Bazley's bounds for two particles in a three-dimensional trap, with softened dipolar repulsion

Two particles in ℝ³ have H = ½(p₁² + p₂² + r₁² + r₂²) + V in oscillator units, with V = 100/(1 + r³) at distance r. E is the lowest level with relative angular momentum 4 (as for bosons) and an unexcited centre of mass.

Bounds are rounded outwards (lower ones down, upper ones up). Gaps come from the printed numbers.

Write the state as f(r) times the free r⁴ exp(−r²/4). On f, H = 7 + K + V, and means ⟨…⟩ have the weight r¹⁰ exp(−r²/2). Here Krᵏ = k rᵏ − k(k + 9) rᵏ⁻², so Kr² = −22 + 2r² and Kr⁴ = −52r² + 4r⁴. ⟨Krᵏ⟩ = 0 and ⟨r⟩ = μ = (256/63)√(2/π) ≈ 3.242198 give ⟨r²⟩ = 11, ⟨r³⟩ = 12μ, ⟨r⁴⟩ = 143, ⟨r⁵⟩ = 168μ, ⟨r⁶⟩ = 2145, ⟨r⁷⟩ = 2688μ, ⟨r⁸⟩ = 36465, ⟨r⁹⟩ = 48384μ and ⟨r¹¹⟩ = 967680μ.

K has eigenfunctions f₀ = 1, f₁ = 1 − (1/11)r² and f₂ = 1 − (2/11)r² + (1/143)r⁴, at 0, 2 and 4, and ⟨f₁²⟩ = ⟨1 − (2/11)r² + (1/121)r⁴⟩ = 1 − 2 + 13/11 = 2/11 and ⟨f₂²⟩ = ⟨1 − (4/11)r² + (74/1573)r⁴ − (4/1573)r⁶ + (1/20449)r⁸⟩ = 1 − 4 + 74/11 − 60/11 + 255/143 = 8/143. If P projects on the first n, Schwarz's inequality gives Bazley's V ≥ P(PV⁻¹P)⁻¹P. K plus this smaller operator is an n × n matrix with all other levels untouched, so its levels are lower bounds. V⁻¹ = (1 + r³)/100 needs
⟨f₀|1 + r³|f₀⟩ = ⟨1 + r³⟩ = 1 + 12μ
⟨f₀|1 + r³|f₁⟩ = ⟨1 − (1/11)r² + r³ − (1/11)r⁵⟩ = 1 − 1 + 12μ − (168/11)μ = −(36/11)μ
⟨f₁|1 + r³|f₁⟩ = ⟨1 − (2/11)r² + r³ + (1/121)r⁴ − (2/11)r⁵ + (1/121)r⁷⟩ = 2/11 + (444/121)μ
⟨f₀|1 + r³|f₂⟩ = ⟨1 − (2/11)r² + r³ + (1/143)r⁴ − (2/11)r⁵ + (1/143)r⁷⟩ = (36/143)μ
⟨f₁|1 + r³|f₂⟩ = ⟨1 − (3/11)r² + r³ + (37/1573)r⁴ − (3/11)r⁵ − (1/1573)r⁶ + (37/1573)r⁷ − (1/1573)r⁹⟩ = −(2124/1573)μ
⟨f₂|1 + r³|f₂⟩ = ⟨1 − (4/11)r² + r³ + (74/1573)r⁴ − (4/11)r⁵ − (4/1573)r⁶ + (74/1573)r⁷ + (1/20449)r⁸ − (4/1573)r⁹ + (1/20449)r¹¹⟩ = 8/143 + (33708/20449)μ.
Normalized, V⁻¹ ≈ [[0.3991, −0.2488, 0.03451], [−0.2488, 0.6643, −0.4341], [0.03451, −0.4341, 0.9653]], which is inverted before rounding.
n = 1 gives the level 100/(1 + 12μ) ≈ 2.506, but f₁ stays at 2, so only E − 7 ≥ 2.
For n = 2, inverting and adding K gives [[3.270, 1.225], [1.225, 3.964]], with lowest eigenvalue 3.617 − √(0.347² + 1.225²) ≈ 2.344 < 4, so E − 7 ≥ 2.343.
For n = 3, inverting and adding K gives [[3.549, 1.765, 0.667], [1.765, 5.009, 1.290], [0.667, 1.290, 5.592]], with lowest eigenvalue 2.359 < 6, so E − 7 ≥ 2.359.

Rayleigh–Ritz in the same functions gives upper bounds. Here are the bounds on E − 7, with gaps relative to V's shift of this level, about 2.36.
n | lower | upper | gap
1 | 2.000 | 3.783 | 76%
2 | 2.343 | 2.393 | 2.1%
4 | 2.3615 | 2.3627 | 0.051%
8 | 2.3622384 | 2.3622417 | 0.00014%
16 | 2.362241214 | 2.362241242 | 1.2×10⁻⁶%
32 | 2.36224123390 | 2.36224123400 | 4.2×10⁻⁹%
Altogether 9.36224123390 ≤ E ≤ 9.36224123400.